Error bounds on the electron repulsion of carbonyl fluoride

Carbonyl fluoride, F₂CO, is planar (yz), with C–O in that order along the twofold axis z. It has C–F = 1.32 Å, C–O = 1.17 Å and ∠FCO = 126°. Ĥ is the Coulomb Hamiltonian of 24 electrons (8 more are frozen) in 14 orbitals: 4a₁² 2b₂² 5a₁² 6a₁² 3b₂² 1b₁² 7a₁² 1a₂² 8a₁² 4b₂² 2b₁² 5b₂² of Hartree–Fock (RHF) in cc-pVDZ, and the lowest 2 of the 4 virtual combinations closest to the STO-3G space. Its rounded integrals define a finite-basis problem, not the continuum one. Energies are in mEh, with totals counted from E(RHF) = −311.633 Eh. The Fock levels are 4a₁ −1756 (77% on F), 2b₂ −1681 (87% on F), 5a₁ −1481 (63% on O), 6a₁ −950 (73% on F), 3b₂ −857 (70% on F), 1b₁ −808 (71% on F), 7a₁ −798 (60% on F), 1a₂ −718 (100% on F), 8a₁ −700 (55% on O), 4b₂ −695 (99% on F), 2b₁ −573 (65% on O), 5b₂ −553 (82% on O), 3b₁ 213 (61% on C) and 9a₁ 426 (57% on C). Percentages are uncertified weights of orbitals on sets of like atoms and, below, of vectors in excitations i → a of the RHF determinant (only the largest are listed).

ψ is the lowest of 861 ¹A₁ states (in C₂v), and A is the electron repulsion, Σ1/r_ij over pairs of the 24 active electrons (in Eh). Operators are projected on these states. Enclose ⟨A⟩ in ψ from the means E, a and standard deviations σ, Δ of Ĥ, A in trial states φ: Ritz vectors in the Hartree–Fock determinant's Krylov spaces. A sharp floor under the second level may be used. Bounds are rounded outwards. Widths are taken from the printed bounds; other table entries, intermediate steps and diagnostics use unrounded values.

As an exception, ratios quoted in the text come from the printed numbers. Bounds on sin θ are rounded up, and the worst-case cos θ down.

On the ¹A₁ states, verified factorizations give A₋ = 109 ≤ A ≤ A₊ = 120.2. The determinant's Δ² = 1.01² is 69% 4a₁ → 9a₁, 10% 2b₁ → 3b₁ and 7.9% 1b₁ → 3b₁, and its σ² = 307² is 18% 2b₁² → 3b₁², 9.6% 6a₁ 1b₁ → 3b₁ 9a₁ and 7.7% 6a₁² → 9a₁². The second ¹A₁ level (83% 2b₁ → 3b₁), rounded down, is β = 435. A verified Cholesky factorization of Ĥ − β plus a rank-one term proves that only ψ lies below it (this step needs the whole matrix, and is not timed below).

Write ψ = φ cos θ + χ sin θ, with χ ⊥ φ. Any admixture of levels above β adds to the spread of φ's energy, so (Temple, Eckart) tan θ ≤ σ/(β − E), which for Krylov 2 is 137.6/(435 + 44.1): at worst, sin θ = 0.2761 and cos θ = 0.9611. If B ⪰ 0 has mean b in φ, Cauchy–Schwarz gives ⟨B⟩ ≥ ⟨ψ|B|φ⟩²/b ≥ (b cos θ − Δ sin θ)²/b for a positive bracket (Weinhold). Here a = 111.48 and Δ = 0.9534. For B = A − 109 the bracket is 2.48×0.9611 − 0.9534×0.2761 = 2.12, so ⟨A⟩ ≥ 109 + 2.12²/2.48 ≈ 110.8. For B = 120.2 − A the bracket is 8.72×0.9611 − 0.9534×0.2761 = 8.12, so ⟨A⟩ ≤ 120.2 − 8.12²/8.72 ≈ 112.7.

The same steps for each trial state, with the milliseconds taken to find it, give:
φ | dimension | ms | E | σ | a | Δ | sin θ ≤ | lower | upper
RHF | 1 | <0.1 | 0.0 | 307 | 111.55 | 1.01 | 0.577 | 109.8 | 115.4
Krylov 2 | 2 | 1 | −44.1 | 138 | 111.48 | 0.953 | 0.277 | 110.8 | 112.7
Krylov 4 | 4 | 3 | −53.8 | 47.9 | 111.47 | 0.959 | 0.0976 | 111.26 | 111.74
Krylov 6 | 6 | 4 | −54.7 | 15.7 | 111.47 | 0.958 | 0.0320 | 111.40 | 111.55
Krylov 8 | 8 | 6 | −54.8 | 7.34 | 111.473 | 0.959 | 0.0150 | 111.444 | 111.505
Krylov 12 | 12 | 8 | −54.8 | 0.899 | 111.4752 | 0.959 | 0.00184 | 111.4716 | 111.4788
Krylov 16 | 16 | 11 | −54.8 | 0.0931 | 111.47560 | 0.959 | 0.000191 | 111.47523 | 111.47597

The RHF value, 111.546519, is first excluded by Krylov 8, and Krylov 16 proves that correlation in this space lowers ⟨A⟩ by 0.07054 to 0.07129 Eh. The width at Krylov 16 is 1.0% of 0.0709, the distance from RHF's 111.5465 to the uncertified true 111.4756.

Diagonalization (uncertified) gives E₀ = −54.83 and ⟨A⟩ = 111.475618, and locates the slack. For some of the trial states, the table compares the bound on sin θ that an exact E₀ would allow with the true value, and then shows what the error χ is made of and how much it changes ⟨A⟩:
φ | E − E₀ | Eckart's √((E − E₀)/(β − E₀)) | true sin θ | χ | unsigned cosine of χ and (A − a)φ | linear term, sin 2θ ⟨χ, Aφ⟩ | ⟨A⟩ − a
Krylov 2 | 11 | 0.15 | 0.098 | 71% doubles | 0.075 | −0.014 | −0.0050
Krylov 4 | 1.1 | 0.048 | 0.034 | 61% singles | 0.13 | 0.0083 | 0.0090
Krylov 6 | 0.17 | 0.019 | 0.015 | 85% singles | 0.18 | 0.0053 | 0.0055
Krylov 8 | 0.025 | 0.0072 | 0.0052 | 86% singles | 0.22 | 0.0022 | 0.0022
Krylov 12 | 0.00051 | 0.0011 | 0.00079 | 70% singles | 0.31 | 0.00046 | 0.00046

At Krylov 4, the bound on sin θ is 2.9 times the truth: it allows for an error only 490 above E₀, while the root-mean-square excitation is 1410.

With Krylov 16's sin θ ≤ 0.000191, other observables are bounded too:
observable | range | RHF | a | Δ | lower | upper
electric field gradient at O, Σq(3x² − r²)/r⁵ over all other charges q, about that nucleus (in a.u.) | [−8.4, 6.1] | 0.9138 | 1.0832 | 2.62 | 1.0821 | 1.0842
dipole moment μ_z, Σqz over all charges q, about the centre of nuclear charge (in D) | [−20.7, 25.3] | −1.0489 | −0.8100 | 3.87 | −0.8115 | −0.8085

Varying C–O, with new orbitals, Krylov 16 gives:
C–O | β − E | σ | sin θ ≤ | range | a | Δ | lower | upper
1.00 Å | 624 | 0.0121 | 1.94×10⁻⁵ | [112, 122.7] | 114.405387 | 0.899 | 114.405351 | 114.405422
1.17 Å | 490 | 0.0931 | 0.000191 | [109, 120.2] | 111.47560 | 0.959 | 111.47523 | 111.47597
1.40 Å | 317 | 0.355 | 0.00113 | [105.3, 116.5] | 108.2275 | 1.05 | 108.2251 | 108.2299
1.60 Å | 208 | 0.682 | 0.00329 | [102.6, 113.3] | 105.953 | 1.07 | 105.946 | 105.961
1.90 Å | 100 | 6.73 | 0.0672 | [99.2, 109.9] | 103.33 | 1.07 | 103.16 | 103.51

So ⟨A⟩ falls at each step from 1.00 Å to 1.90 Å.